A one-dimensional mixture of three Bose gases and two Fermi gases with contact repulsion

Spinless particles fill an infinite line, with ħ = 1, total density 1 and pair potentials λc δ(x − x′). We bound the ground-state energy per particle, E, at λ = 0.02, 0.2, 0.5 and 5.

Species | Density | Mass | c with A | c with B | c with C | c with D | c with E
A (boson) | 0.2 | 1 | 5 | 3 | 0 | 6 | 4
B (boson) | 0.4 | 4 | 3 | 3 | 5 | 0 | 0
C (boson) | 0.1 | 5 | 0 | 5 | 4 | 2 | 0
D (fermion) | 0.2 | 1 | 6 | 0 | 2 | – | 1
E (fermion) | 0.1 | 1.25 | 4 | 0 | 0 | 1 | –

Bounds on E and e(γ) are rounded outwards (lower ones down, upper ones up). Gaps come from the printed numbers.

A Lieb–Liniger gas of density n, inverse mass μ and coupling g has the energy density μn³e(γ)/2, with γ = g/(μn). Here e rises from γ at weak coupling to π²/3, and is enclosed from its integral equation, at the unrounded γ. The lowest state of any symmetry is bosonic, so this is a lower bound for any set of species that share μ and g. Split H into such pieces, where the μ's of those that hold a species add to at most its 1/mass, and the g's of those that hold a pair to at most its λc. The pieces' energies add to a lower bound. Like fermions never meet, so their coupling counts as ∞.

λ | Piece | n | μ | g | γ | e(γ) ≥ | Energy
0.02 | ADE | 0.5 | 0.028 | 0.02 | 1.43 | 0.8327 | 0.00146
0.02 | AB | 0.6 | 0.25 | 0.06 | 0.400 | 0.3029 | 0.00818
0.02 | AD | 0.4 | 0.022 | 0.02 | 2.27 | 1.141 | 0.00080
0.02 | CD | 0.3 | 0.025 | 0.04 | 5.33 | 1.822 | 0.00061
0.02 | C | 0.1 | 0.175 | 0.04 | 2.29 | 1.145 | 0.00010
0.02 | D | 0.2 | 0.925 | ∞ | ∞ | 3.289 | 0.01217
0.02 | E | 0.1 | 0.772 | ∞ | ∞ | 3.289 | 0.00127
So E ≥ 0.0245. Unused coupling: AD 0.08, AE 0.06, BC 0.1.
0.2 | ADE | 0.5 | 0.28 | 0.2 | 1.43 | 0.8327 | 0.01457
0.2 | AB | 0.6 | 0.23 | 0.52 | 3.77 | 1.535 | 0.03813
0.2 | AD | 0.4 | 0.31 | 0.28 | 2.26 | 1.136 | 0.01127
0.2 | BC | 0.5 | 0.02 | 0.08 | 8.00 | 2.146 | 0.00268
0.2 | CD | 0.3 | 0.179 | 0.4 | 7.45 | 2.091 | 0.00505
0.2 | C | 0.1 | 0.001 | 0.32 | 3200 | 3.285 | 2×10⁻⁶
0.2 | D | 0.2 | 0.231 | ∞ | ∞ | 3.289 | 0.00304
0.2 | E | 0.1 | 0.52 | ∞ | ∞ | 3.289 | 0.00086
So E ≥ 0.0756. Unused coupling: AB 0.08, AD 0.72, AE 0.6, BC 0.92.
0.5 | ADE | 0.5 | 0.38 | 0.5 | 2.63 | 1.2505 | 0.02970
0.5 | AB | 0.6 | 0.232 | 1.2 | 8.62 | 2.2027 | 0.05519
0.5 | AD | 0.4 | 0.388 | 0.776 | 5.00 | 1.7688 | 0.02196
0.5 | BC | 0.5 | 0.0175 | 0.276 | 31.5 | 2.9108 | 0.00318
0.5 | CD | 0.3 | 0.1825 | 1 | 18.3 | 2.6791 | 0.00660
0.5 | B | 0.4 | 0.0005 | 0.024 | 120 | 3.1829 | 0.00005
0.5 | D | 0.2 | 0.0495 | ∞ | ∞ | 3.2898 | 0.00065
0.5 | E | 0.1 | 0.42 | ∞ | ∞ | 3.2898 | 0.00069
So E ≥ 0.1180. Unused coupling: AA 0.024, AB 0.3, AD 1.724, AE 1.5, BC 2.224, CC 0.724.
5 | ADE | 0.5 | 0.75 | 4.9 | 13.1 | 2.489 | 0.1167
5 | AB | 0.6 | 0.25 | 15 | 100 | 3.162 | 0.0854
5 | CD | 0.3 | 0.2 | 10 | 167 | 3.212 | 0.0087
5 | DE | 0.3 | 0.05 | 0.0975 | 6.50 | 1.983 | 0.0013
So E ≥ 0.212. Unused coupling: AA 5.1, AD 25.1, AE 15.1, BC 25, CC 10, DE 0.0025.

From above, a group of species shares one Lieb–Liniger wavefunction, with μ averaged over its particles and g over its pairs. Groups that overlap are independent, and add the mean field λc n n′ for each two of their species. Separate domains divide the line; n is then the density inside one, and its energy is weighted by its share.

λ | Group | Domain (share) | n | μ | g | γ | e(γ) ≤ | Energy
0.02 | A | 1 (1) | 0.2 | 1 | 0.1 | 0.500 | 0.3660 | 0.00146
0.02 | BC | 1 (1) | 0.5 | 0.24 | 0.0736 | 0.613 | 0.4336 | 0.00650
0.02 | D | 1 (1) | 0.2 | 1 | ∞ | ∞ | 3.290 | 0.01316
0.02 | E | 1 (1) | 0.1 | 0.8 | ∞ | ∞ | 3.290 | 0.00132
Mean field adds 0.01240, so E ≤ 0.0349.
0.2 | A | 1 (0.32) | 0.625 | 1 | 1 | 1.60 | 0.9024 | 0.03525
0.2 | C | 1 (0.32) | 5/16 | 0.2 | 0.8 | 12.8 | 2.477 | 0.00242
0.2 | B | 2 (0.68) | 10/17 | 0.25 | 0.6 | 4.08 | 1.601 | 0.02770
0.2 | D | 2 (0.68) | 5/17 | 1 | ∞ | ∞ | 3.290 | 0.02846
0.2 | E | 2 (0.68) | 5/34 | 0.8 | ∞ | ∞ | 3.290 | 0.00285
Mean field adds 0.00588, so E ≤ 0.1026.
0.5 | A | 1 (0.35) | 4/7 | 1 | 2.5 | 4.38 | 1.659 | 0.05417
0.5 | C | 1 (0.35) | 2/7 | 0.2 | 2 | 35.0 | 2.946 | 0.00240
0.5 | B | 2 (0.65) | 8/13 | 0.25 | 1.5 | 9.75 | 2.293 | 0.04342
0.5 | D | 2 (0.65) | 4/13 | 1 | ∞ | ∞ | 3.290 | 0.03115
0.5 | E | 2 (0.65) | 2/13 | 0.8 | ∞ | ∞ | 3.290 | 0.00311
Mean field adds 0.01538, so E ≤ 0.1497.
5 | A | 1 (0.36) | 5/9 | 1 | 25 | 45.0 | 3.017 | 0.0931
5 | C | 1 (0.36) | 5/18 | 0.2 | 20 | 360 | 3.254 | 0.0025
5 | B | 2 (0.64) | 0.625 | 0.25 | 15 | 96.0 | 3.158 | 0.0617
5 | DE | 2 (0.64) | 15/32 | 14/15 | ∞ | ∞ | 3.290 | 0.1012
So E ≤ 0.259.

Method | λ = 0.02 | λ = 0.2 | λ = 0.5 | λ = 5
E ≥, pieces of one species (0.04 s per λ) | 0.0195 | 0.0371 | 0.0452 | 0.053
E ≥, pieces of up to two species (0.1 s) | 0.0241 | 0.0715 | 0.1086 | 0.168
E ≥, pieces of up to three species (0.1 s) | 0.0245 | 0.0756 | 0.1180 | 0.212
E ≥, pieces of up to four species (0.1 s) | 0.0245 | 0.0756 | 0.1180 | 0.212
E ≥, pieces of up to five species (0.1 s) | 0.0245 | 0.0756 | 0.1180 | 0.212
E ≤, all independent | 0.0360 | 0.2012 | 0.4553 | 4.154
E ≤, one group | 0.9870 | 0.9870 | 0.9870 | 0.987
E ≤, all apart | 0.1365 | 0.3737 | 0.5328 | 0.803
E ≤, best grouping | 0.0349 | 0.1026 | 0.1497 | 0.259
best gap/upper bound | 30% | 26% | 21% | 18%